O(3) quantum rotors on the rectangular lattice

Each site of the infinite rectangular lattice has a unit vector n with 3 components, whose squared angular momentum L² has levels l(l + 1). A site has 2 horizontal bonds and 2 vertical bonds.
H = ½ Σ L_i² − (1/8) Σ_horizontal n_i·n_j − (3/8) Σ_vertical n_i·n_j.
Bound the ground-state energy per site, e.

Bounds are rounded outwards (lower ones down, upper ones up). Gaps come from the printed bounds.

Write the coupling as −½n·γn, where the matrix γ has 1/8 on horizontal bonds and 3/8 on vertical bonds. Then −1 ≤ γ ≤ 1, and dropping L² gives e ≥ −1/2. Next give each bond the share |γ_ij| of its ends' kinetic energy. Its ground state is rotation invariant, and there it is |γ_ij| times the pendulum L² − cos θ, with cos θ = n_i·n_j, which is tridiagonal on the zonal harmonics C_l, since cos θ C_l = ((l + 1)C_(l+1) + l C_(l−1))/(2l + 1). Its off-diagonal entries are negative, so putting any positive numbers in place of the C_l bounds it by the least ratio of a row's value to its C_l. Successive ratios C_l/C_(l−1) = 0.158, 0.072, 1, 1, … give at least −0.1581. The shares add up to ½ per site, so e ≥ −0.080.

Completing a square gives L_i² ≥ div F_i − F_i² for any tangent field F_i. For a matrix B = b(γ), let F_i be the part of (Bn)_i tangent to the sphere, and s = n_i·(Bn)_i. Then L_i² ≥ 2(B_ii − s) + s² − (Bn)_i², and s² − 2s ≥ −1. What is left of H is a quadratic form in unit vectors, which its extreme eigenvalue bounds, so
e ≥ tr b − 1/2 − ½ max(b² + γ),
with the trace taken per site and the maximum over −1 ≤ γ ≤ 1. Closed walks, with steps u = 1/8 and v = 3/8, give tr γ² = 2u² + 2v² = 5/16, tr γ⁴ = 6u⁴ + 24u²v² + 6v⁴ = 177/1024 and tr γ⁶ = 20u⁶ + 180u⁴v² + 180u²v⁴ + 20v⁶ ≈ 0.117, while tr γ = tr γ³ = tr γ⁵ = 0.
b = 1.16 − 0.431γ has tr b = 1.16 and b² + γ = 1.3456 + 0.00008γ + 0.185761γ² ≤ 1.5315, so e ≥ −0.106.
b = 1.155 − 0.457γ − 0.112γ² has tr b = 1.12 and b² + γ = 1.334025 − 0.05567γ − 0.049871γ² + 0.102368γ³ + 0.012544γ⁴ ≤ 1.3436, so e ≥ −0.052.
b = 1.136 − 0.44γ − 0.11γ² − 0.047γ³ has tr b ≈ 1.10163 and b² + γ = 1.290496 + 0.00032γ − 0.05632γ² − 0.009984γ³ + 0.05346γ⁴ + 0.01034γ⁵ + 0.002209γ⁶ ≤ 1.2906, so e ≥ −0.044.
The spherical model's b = √(1.234 − γ) has tr b ≥ 1.0779 by Gauss quadrature, so e ≥ −0.040.

From above, independent rotors with |ψ|² = exp(κ cos θ) have ⟨cos θ⟩ = m(κ) = coth κ − 1/κ and energy ¼κm − ½m². No κ that was tried goes below 0. Let h = γn. The Jastrow state |ψ|² = exp(½β Σ n·h) has, by parts, the energy (¼β − ½)⟨n·h⟩. Take β = 0.94. Given the neighbours, n·h has the mean |h|m(β|h|). As m(x)/x falls, |h| ≤ 1, and ⟨h²⟩ ≥ 5/16 by Griffiths' inequality, ⟨n·h⟩ ≥ (5/16)m(0.94) ≥ 0.09259, and e ≤ −0.024. If |ψ|² is the distribution of the directions of correlated Gaussian vectors, the bound is only −0.018.

The table collects the lower bounds, by the degree of b. Gaps to −0.024 are relative to the best trial state's |e|, 0.024.
method | e ≥ | gap | seconds
single bonds | −0.080 | 233% | –
degree 1 | −0.106 | 342% | 0.006
degree 2 | −0.052 | 117% | 0.01
degree 3 | −0.044 | 83% | 0.01
degree 5 | −0.040 | 67% | 0.03
degree 8 | −0.040 | 67% | 0.03
square root | −0.040 | 67% | 0.1
So −0.040 ≤ e ≤ −0.024. Second-order perturbation theory gives −(1/64 + 9/64)/6 ≈ −0.026, which isn't excluded. Spin waves give −1/2 + 0.948 ≈ 0.45, above a trial state.
The structure factor S(k) averages to n² = 1 over the zone. For k ≠ 0, reflection positivity caps each component's susceptibility at 1/ε, with ε = (1 − γ(k)), and its double commutator with H is 2/3. So S(k) ≤ ½√(6/ε), whose average is at most ½√6 × 1.35. That is 1.66, which doesn't prove long-range order.

With N components, the coupling scaled as N(N − 1), and the better lower bound's gap relative to the size of the upper bound:
N | factor | e ≥ (bonds) | e ≥ (square root) | e ≤ | state | gap
2 | 1/3 | −0.0267 | −0.0174 | −0.0082 | Jastrow | 112%
5 | 10/3 | −0.2601 | −0.1085 | −0.0810 | Jastrow | 34%
9 | 12 | −0.931 | −0.352 | −0.289 | Jastrow | 22%
16 | 40 | −3.081 | −1.111 | −0.978 | Gaussian | 14%
32 | 496/3 | −12.680 | −4.441 | −4.170 | Gaussian | 6.5%